Two-sided bounds for a Dirac particle in the Gaussian well

In the continuum in three dimensions (ħ = c = 1, unit mass), the radial Dirac equations are G′ + κG/r = (1 + E − V)F and F′ − κF/r = (1 − E + V)G, with V = −0.3e^(−0.02r²). Bound the lowest level above −1 for κ = −1 (1s1/2), κ = −2 (2p3/2) and κ = 1 (2p1/2). Errors are relative to the binding energy 1 − E.

Bounds are rounded outwards (lower ones down, upper ones up). Errors come from the printed numbers.

Eliminating F shows that Q = ∫[(G′ + κG/r)²/(1 + E − V) + (1 − E + V)G²] dr vanishes on an eigenfunction. Its denominator is positive for E > −1, as V ≤ 0. Completing the square with any guess y(r) for −F/G gives Q ≥ ∫(1 + y²)(L − E)G² dr, where L = V + (1 − y² + y′ − 2κy/r)/(1 + y²). So E ≥ inf L. Since Q falls as E rises, any G with Q < 0 at a trial energy under 1 puts a level below it (Talman's minimax). Averages are taken in G². From a simple start, and with coefficients from convex optimization, each step adds the term that does best and can be rounded and proved in interval arithmetic, with near ties going to the shorter formula. A few of the others, picked by rank, are compared with it, using unrounded and uncertified optima. The tables give L at a few radii, the lower bound's error, and the time to round and prove it. Errors are measured from the middle of a validated node count's interval.

Take κ = −1 (1s1/2).
1. With y = 0.16, L = V + (0.9744 + 0.32/r)/1.0256 ≥ 0.803, tightest at r ≈ 3.2.
2. Adding r/(100 + r²) removes 86% of the error. That gain would be 88% as large with e^(−0.2r) and 35% with r/√(4 + r²). The constant drops out. With y = 5r/(100 + r²), y′ + 2y/r = 5(300 + r²)/(100 + r²)² and L ≥ 0.8384, tightest at r ≈ 3.9.
3. Adding r/(25 + r²) removes 63% of the error. That gain would be 86% as large with r/√(25 + r²) and 4.4% with r/√(0.04 + r²). With y = 6r/(100 + r²) − 0.317r/(25 + r²), y′ + 2y/r = 6(300 + r²)/(100 + r²)² − 0.317(75 + r²)/(25 + r²)² and L ≥ 0.8419, tightest at r ≈ 0 and 4.4.
4. Adding r/(10 + r) removes 76% of the error. That gain would be 80% as large with r e^(−0.1r) and 45% with e^(−0.2r). With y = 4.5r/(100 + r²) − 0.466r/(25 + r²) + 0.2396r/(10 + r), y′ + 2y/r = 4.5(300 + r²)/(100 + r²)² − 0.466(75 + r²)/(25 + r²)² + 0.4792(15 + r)/(10 + r)² and L ≥ 0.84346, tightest at r ≈ 2.0 and 4.8.
A node count gives 0.8439481 < E < 0.8439482.
step | L(0.8) | L(2.1) | L(3.7) | L(5.7) | L(9) | error | time
1 | 1.044 | 0.824 | 0.806 | 0.848 | 0.925 | 26% | 9 ms
2 | 0.8488 | 0.8435 | 0.8385 | 0.8454 | 0.8790 | 3.6% | 40 ms
3 | 0.8424 | 0.8434 | 0.8424 | 0.8439 | 0.8643 | 1.3% | 80 ms
4 | 0.84543 | 0.84349 | 0.84370 | 0.84378 | 0.84922 | 0.31% | 0.2 s
G = r e^(−0.36r) has ⟨V⟩ ≈ −0.209402 and ⟨0.36²/(1.8535 − V)⟩ ≈ 0.062901, whose sum is below −0.1465, so E ≤ 0.8535 (6.1%). G = r e^(−0.816√(r² + 64)) has ⟨V⟩ ≈ −0.21949752 and ⟨(0.816r/√(64 + r²))²/(1.843965 − V)⟩ ≈ 0.06346212, whose sum is below −0.156035, so E ≤ 0.843965 (0.011%). The Schrödinger equation gives about 0.844754, rest mass included, which these bounds exclude even without the node count.

Take κ = −2 (2p3/2).
1. With y = 0.2, L = V + (0.96 + 0.8/r)/1.04 ≥ 0.8938, tightest at r ≈ 4.6.
2. Adding r/(100 + r²) removes 80% of the error. That gain would be 85% as large with r e^(−0.1r). The constant drops out. With y = 5r/(100 + r²), y′ + 4y/r = 5(500 + 3r²)/(100 + r²)² and L ≥ 0.9175, tightest at r ≈ 5.5.
3. Adding r/(25 + r²) removes 59% of the error. That gain would be 71% as large with r/√(100 + r²). With y = 5.8r/(100 + r²) − 0.34r/(25 + r²), y′ + 4y/r = 5.8(500 + 3r²)/(100 + r²)² − 0.34(125 + 3r²)/(25 + r²)² and L ≥ 0.921, tightest at r ≈ 5.9.
A node count gives 0.9234783 < E < 0.9234784.
step | L(2) | L(3.5) | L(5.4) | L(7.7) | L(10) | error | time
1 | 1.0308 | 0.9080 | 0.8981 | 0.9313 | 0.9594 | 39% | 10 ms
2 | 0.9393 | 0.9257 | 0.9175 | 0.9242 | 0.9359 | 7.8% | 30 ms
3 | 0.9251 | 0.9247 | 0.9213 | 0.9236 | 0.9301 | 3.2% | 0.1 s
G = r² e^(−0.42r) has ⟨V⟩ ≈ −0.156393 and ⟨0.42²/(1.9284 − V)⟩ ≈ 0.084722, whose sum is below −0.0716, so E ≤ 0.9284 (6.4%). G = r² e^(−0.647√(r² + 36)) has ⟨V⟩ ≈ −0.16533427 and ⟨(0.647r/√(36 + r²))²/(1.92351 − V)⟩ ≈ 0.08884375, whose sum is below −0.07649, so E ≤ 0.92351 (0.041%).

Take κ = 1 (2p1/2).
1. With y = −1.36/r + 0.2, y′ − 2y/r = 4.08/r² − 0.4/r and L ≥ 0.89, tightest at r ≈ 4.8.
2. Adding r/(100 + r²) removes 89% of the error. That gain would be 99.6% as large with r e^(−0.1r). With y = −1.2/r − 0.11 + 6.56r/(100 + r²), y′ − 2y/r = 3.6/r² + 0.22/r − 6.56(100 + 3r²)/(100 + r²)² and L ≥ 0.9159, tightest at r ≈ 2.3 and 5.7.
3. Adding r e^(−0.2r) removes 81% of the error. That gain would be 89% as large with r/(25 + r²). With y = −1.35/r + 0.025 + 5.8r/(100 + r²) − 0.03946r e^(−0.2r), y′ − 2y/r = 4.05/r² − 0.05/r − 5.8(100 + 3r²)/(100 + r²)² + 0.007892(5 + r)e^(−0.2r) and L ≥ 0.91855, tightest at r ≈ 2.6 and 5.8.
A node count gives 0.919174 < E < 0.919175.
step | L(2) | L(3.3) | L(5.2) | L(7.5) | L(10) | error | time
1 | 1.0150 | 0.9151 | 0.8915 | 0.9211 | 0.9520 | 36% | 80 ms
2 | 0.9172 | 0.9178 | 0.9162 | 0.9197 | 0.9328 | 4.1% | 0.2 s
3 | 0.91944 | 0.91885 | 0.91866 | 0.91947 | 0.92147 | 0.77% | 0.2 s
G = r² e^(−0.42r) has ⟨V⟩ ≈ −0.156393 and ⟨(3/r − 0.42)²/(1.9243 − V)⟩ ≈ 0.080688, whose sum is below −0.0757, so E ≤ 0.9243 (6.3%). G = r² e^(−0.774√(r² + 64)) has ⟨V⟩ ≈ −0.1672916 and ⟨(3/r − 0.774r/√(64 + r²))²/(1.91931 − V)⟩ ≈ 0.0865958, whose sum is below −0.08069, so E ≤ 0.91931 (0.17%).

Without the node counts, the best bounds above put E(−2) − E(−1) between 0.0770 and 0.0801, and E(1) − E(−2) between −0.0050 and −0.0016, which fixes the sign of this spin–orbit splitting.